Spectral gap of a quantum graph with 13 vertices and 21 wires

The wires are BD, EI, FH, FM, GL, HI, KL of length 1; AB, AG, BC, CK, DE, DF, EG, GJ, IK, IL of length 2; AL, CD, CJ, HJ of length 4. The Hamiltonian is −d²/dx², with ψ continuous and outgoing slopes that add up to zero at each vertex, so λ₁ = 0. Bound the gap λ₂. How far does it fall when a wire is cut at its midpoint?

Bounds are rounded outwards (lower ones down, upper ones up). Percentages and ratios come from the printed bounds.

Cutting FM disconnects the graph, so rearrangement compares it only with an interval of the same length 43 (Nicaise): λ₂ ≥ π²/1849 ≥ 0.00533.

From above, take ψ linear on each wire, with A = −11, B = −1, C = 2, D = 4, E = 0, F = 11, G = −6, H = 8, I = 1, J = 3, K = −3, L = −6, M = 12.

wire | ℓ | ∫ψ′² | ∫ψ | ∫ψ²
AB | 2 | 50 | −12 | 266/3
AG | 2 | 25/2 | −17 | 446/3
AL | 4 | 25/4 | −34 | 892/3
BC | 2 | 9/2 | 1 | 2
BD | 1 | 25 | 3/2 | 13/3
CD | 4 | 1 | 12 | 112/3
CJ | 4 | 1/4 | 10 | 76/3
CK | 2 | 25/2 | −1 | 14/3
DE | 2 | 8 | 4 | 32/3
DF | 2 | 49/2 | 15 | 362/3
EG | 2 | 18 | −6 | 24
EI | 1 | 1 | 1/2 | 1/3
FH | 1 | 9 | 19/2 | 91
FM | 1 | 1 | 23/2 | 397/3
GJ | 2 | 81/2 | −3 | 18
GL | 1 | 0 | −6 | 36
HI | 1 | 49 | 9/2 | 73/3
HJ | 4 | 25/4 | 22 | 388/3
IK | 2 | 8 | −2 | 14/3
IL | 2 | 49/2 | −5 | 62/3
KL | 1 | 9 | −9/2 | 21
all | 43 | 1243/4 | 1 | 3724/3

With its mean removed, λ₂ ≤ (1243/4)/(3724/3 − 1²/43) = 160347/640516 ≤ 0.2504.

On all such functions, ∫ψ′² − 0.24∫ψ² has the diagonal (0.61, 1.6, 0.54, 1.53, 1.6, 2.18, 1.94, 1.77, 2.52, 0.2, 1.6, 2.11, 0.92) and the off-diagonals −1.04 for ℓ = 1, −0.58 for ℓ = 2 and −0.41 for ℓ = 4. Of its pivots 0.610, 1.05, 0.219, −3.93, 1.69, 2.26, 1.52, 1.28, 1.07, 0.124, 1.33, 0.452, 0.061, one is negative, so these functions' gap exceeds 0.24. The rest of a general ψ vanishes at the vertices, adds its energy without a cross term, and costs at least π²/16. By Cauchy–Schwarz, 1/λ₂ ≤ 1/0.24 + 16/π², so λ₂ ≥ 0.1727. Dividing the wires into equal elements, the same two arguments give:

length | nodes | lower | upper | width/upper | time
1 | 35 | 0.2024 | 0.2068 | 2.1% | 3 ms
1/2 | 78 | 0.2030 | 0.2042 | 0.59% | 7 ms
1/4 | 164 | 0.20322 | 0.20349 | 0.13% | 20 ms
1/8 | 336 | 0.203260 | 0.203326 | 0.032% | 0.1 s

On a wire of length ℓ, a solution of energy k² is fixed by its end values, which allows an exact count. The number of levels below k² is Σ⌊kℓ/π⌋ plus the number of negative Gaussian pivots of the vertex matrix with diagonal Σ cot kℓ and off-diagonals −1/sin kℓ.

Here every kℓ is below π, so only the pivots count.

k | pivots, A to M | count
0.45085 | 1.34, 2.44, 0.441, −9.99, 3.81, 5.08, 3.40, 2.84, 2.54, 0.168, 2.87, 0.390, 0.00070 | 1
0.45086 | 1.34, 2.44, 0.441, −10.0, 3.81, 5.08, 3.39, 2.84, 2.54, 0.167, 2.87, 0.390, −0.00034 | 2

The count alone gives 0.2032657 ≤ λ₂ ≤ 0.2032748, and its lower bound is 38 times the first one.

A cut only removes a constraint, so it cannot raise λ₂. The same count is repeated for each wire that lies on a loop.

cut | trial ψ at its vertices | new λ₂ ≥ | new λ₂ ≤ | change of midpoint
AB | −11, −1 | 0.11760 | 0.11761 | −42%
GJ | −6, 3 | 0.10329 | 0.10330 | −49%
DF | 4, 11 | 0.12347 | 0.12348 | −39%
HI | 8, 1 | 0.11430 | 0.11431 | −44%
IL | 1, −6 | 0.17811 | 0.17812 | −12%
EG | 0, −6 | 0.17491 | 0.17492 | −14%
AG | −11, −6 | 0.15058 | 0.15059 | −26%
AL | −11, −6 | 0.17655 | 0.17656 | −13%
BD | −1, 4 | 0.14392 | 0.14393 | −29%
CK | 2, −3 | 0.12673 | 0.12674 | −38%
HJ | 8, 3 | 0.12692 | 0.12693 | −38%
DE | 4, 0 | 0.15278 | 0.15279 | −25%
IK | 1, −3 | 0.18803 | 0.18804 | −7.5%
BC | −1, 2 | 0.16062 | 0.16063 | −21%
FH | 11, 8 | 0.11700 | 0.11701 | −42%
KL | −3, −6 | 0.16303 | 0.16304 | −20%
CD | 2, 4 | 0.17268 | 0.17269 | −15%
CJ | 2, 3 | 0.11628 | 0.11629 | −43%
EI | 0, 1 | 0.18981 | 0.18982 | −6.6%
GL | −6, −6 | 0.18394 | 0.18395 | −9.5%

Among these, the largest fall is 49%, for GJ.